Ground-state conditions on ⟨Z⟩ for the spin-1/2 XXZ model in a field on a 1/12-depleted triangular lattice, J = (1, 1, 1, 1), Δ = 2, h = 10

Spins 1/2 with Pauli matrices X, Y, Z sit on an infinite triangular lattice with 1/12 of its sites removed. Its 2D cell has eleven sites (A1 to A3, B1, B2, C1 to C6), and C4(1,−1) is C4 shifted by (1,−1) cells. Each cell's 30 bonds form four symmetry classes:
class 1, J₁ = 1: A1–C1, A1–C2, A1–C4(1,−1), A1–C5(0,−1), A2–C2, A2–C3, A2–C4, A2–C6(−1,0), A3–C1, A3–C3, A3–C5, A3–C6 (making a connected net)
class 2, J₂ = 1: C1–C4(1,−1), C1–C6, C2–C5(0,−1), C2–C6(−1,0), C3–C4, C3–C5 (making hexagons)
class 3, J₃ = 1: A1–B1, A1–B2(0,−1), A2–B1, A2–B2(−1,0), A3–B1, A3–B2 (making a connected net)
class 4, J₄ = 1: B1–C1, B1–C2, B1–C3, B2–C4(1,0), B2–C5, B2–C6 (making three-arm stars)
H = Σ J (XᵢXⱼ + YᵢYⱼ + Δ ZᵢZⱼ) − h Σ Zᵢ counts each bond once, with Δ = 2 and h = 10. Bound m(A), the mean of ⟨Z⟩ over the A sites, from both sides, for every periodic state that has the least energy per site, e.

Bounds and ranges are rounded outwards (lower ends down, upper ends up). Widths and percentages come from the printed numbers.

Let t₁, t₂, t₃, t₄ be the means of ⟨XX + YY⟩ over each class, z₁, z₂, z₃, z₄ those of ⟨ZZ⟩ over each class and m(A), m(B), m(C) those of ⟨Z⟩ over each letter's sites. Then e = (12/11)t₁ + (6/11)t₂ + (6/11)t₃ + (6/11)t₄ + (24/11)z₁ + (12/11)z₂ + (12/11)z₃ + (12/11)z₄ − (30/11)m(A) − (20/11)m(B) − (60/11)m(C). Averaged over spin rotations about z, a bond has ⟨XX⟩ = ⟨YY⟩ = t/2. A ground state is stationary, ⟨[H, O]⟩ = 0 for any local O. It is also stable, ⟨P†[H, P]⟩ ≥ 0, as no local operator P can lower its energy (Bratteli–Kishimoto–Robinson). Both conditions are linear in the state, so they survive averaging over symmetries.

Call A1 site 0 and its neighbours C1, C2, C5(0,−1), C4(1,−1), B1, B2(0,−1) sites 1 to 6. Then
  [H, X₀]/2i = −10Y₀ + 2Y₀Z₁ + 2Y₀Z₂ + 2Y₀Z₃ + 2Y₀Z₄ + 2Y₀Z₅ + 2Y₀Z₆ − Z₀Y₁ − Z₀Y₂ − Z₀Y₃ − Z₀Y₄ − Z₀Y₅ − Z₀Y₆
  [H, Y₀]/2i = 10X₀ − 2X₀Z₁ − 2X₀Z₂ − 2X₀Z₃ − 2X₀Z₄ − 2X₀Z₅ − 2X₀Z₆ + Z₀X₁ + Z₀X₂ + Z₀X₃ + Z₀X₄ + Z₀X₅ + Z₀X₆
For P = aX₀ + ibY₀, stability reads a²(10m(A) − 8z₁ − 4z₃ − 2t₁ − t₃) + 2ab(−10 + 8m(C) + 4m(B)) + b²(10m(A) − 8z₁ − 4z₃ − 2t₁ − t₃) ≥ 0 for all real a and b. In particular a = ±b gives 20m(A) − 16z₁ − 8z₃ − 4t₁ − 2t₃ − 20 + 16m(C) + 8m(B) ≥ 0 and 20m(A) − 16z₁ − 8z₃ − 4t₁ − 2t₃ + 20 − 16m(C) − 8m(B) ≥ 0.

Any state bounds e from above. These repeat a unit along the given cell vectors, perhaps with commuting or disjoint gates on top, so that interval arithmetic can evaluate them on the infinite lattice.
optimized unit | repeated by | e ≤
eleven unentangled spins | (1,0) (0,1) | −5.6363
eleven spins with 30 commuting gates exp(−iθSᶻSᶻ), one a bond, in local axes | (1,0) (0,1) | −5.9734
one 13-site and one 9-site cluster | (1,0) (1,−2) | −5.9179
one 11-site cluster joined by two 4-site gates | (1,0) (0,1) | −5.9916

The matrix ⟨P†Q⟩ over any list of operators is positive semidefinite in every state. A ground state averaged over symmetries keeps its energy, so entries can be equated under translations and 12 point operations, and many vanish or coincide by spin symmetries and time reversal. Optimizing over the remaining entries, or moments, is a semidefinite program, whose dual certificate is verified in interval arithmetic. Lists are centred on A1, B1 and C1, with 1 included, and reach is the sum of an operator's sites' distances from the centre, in bonds. This positivity uses X, Y, Z to reach 2 (51+48+51); H's own bond strings to reach 2 (36+36+27); other Pauli strings on bonds to reach 2 (72+72+54); products of spins two steps apart to reach 2 (171+162+153). Stability uses X, Y, Z to reach 1 (21+21+18); bond strings to reach 1 (54+54+45). The equations come from those short products O of two listed operators whose commutator needs no new moment. Each row minimizes and maximizes m(A), and also e where no trial energy is assumed.
row | constraints | moments | equations | m(A) | width, of the possible 2 | e | seconds for m(A)
1 | positivity, and e at most the unentangled state's | 1432 | 0 | −1.000 to 1.000 | 100% | ≥ −6.0360 | 6
2 | positivity, and e at most the best trial state's | 1432 | 0 | −0.905 to 0.026 | 47% | ≥ −6.0360 | 9
3 | positivity and stationarity, with no trial state | 1432 | 29 | −1.000 to 1.000 | 100% | −6.0338 to 15.4546 | 5
4 | row 3, and stability for P on one site | 1432 | 29 | −0.869 to 1.000 | 93% | −6.0338 to −4.5454 | 5
5 | row 3, and stability for sums of one-site operators | 1432 | 29 | −0.857 to 1.000 | 93% | −6.0338 to −4.5840 | 5
6 | row 5, with bond strings in those sums | 1432 | 29 | −0.854 to 1.000 | 93% | −6.0327 to −4.8311 | 6
7 | row 6 without stationarity | 1432 | 0 | −0.857 to 1.000 | 93% | −6.0343 to −4.8288 | 6
8 | row 6, and e at most the best trial state's | 1432 | 29 | −0.854 to −0.113 | 37% | ≥ −6.0327 | 7
9 | row 8 with longer lists | 2586 | 137 | −0.851 to −0.363 | 24% | ≥ −6.0208 | 40

Row 9 takes three-spin products to reach 2 (405+405+270) for positivity and X, Y, Z to reach 2 (51+48+51) for stability. The trial energy alone (row 2) leaves a window of 0.931, stability and stationarity alone (row 6) leave 1.854, and together (row 8) they leave 0.741. With no wavefunction at all, the conditions prove e ≤ −4.8311, which is weaker than even the unentangled state.

The rows' certificates aren't printed. Row 9 gives the best lower bound on e, and a trial state the best upper one. So −6.0208 ≤ e ≤ −5.9916, which is 0.3553 to 0.3845 below the unentangled state's −5.6363. Diagonalizing 11 sites with periods (1,0) (0,1) gives an uncertified −6.0280, which the lower bound rules out for the infinite lattice.
The result is −0.851 ≤ m(A) ≤ −0.363, from row 9. The unentangled state has −1.000, which is ruled out, and the best trial state has −0.853, which is ruled out. Row 8 also bounds other symmetry-averaged means:
mean | proved range
t₁ | −0.565 to −0.332
t₂ | −0.233 to 0.100
t₃ | −0.607 to −0.195
XX on A1–A2 (2 steps apart) | −0.019 to 0.282
XX on A1–C3 (2 steps apart) | −0.109 to 0.112
XX on A1–B2 (3 steps apart) | −0.262 to 0.172

At other fields, row 6 needs no trial state to give:
h | m(A) | e | width of e's range, relative to its lower end
4 | −0.890 to 0.999 | −3.8349 to −1.6606 | 57%
6 | −0.857 to 1.000 | −4.3739 to −2.4121 | 45%
8 | −0.855 to 1.000 | −5.1290 to −3.4809 | 32%
12 | −0.827 to 1.000 | −7.1179 to −6.5530 | 7.9%
14 | 0.485 to 1.000 | −8.6198 to −8.5454 | 0.86%
18 | 0.999 to 1.000 | −12.5455 to −12.5454 | 0.00080%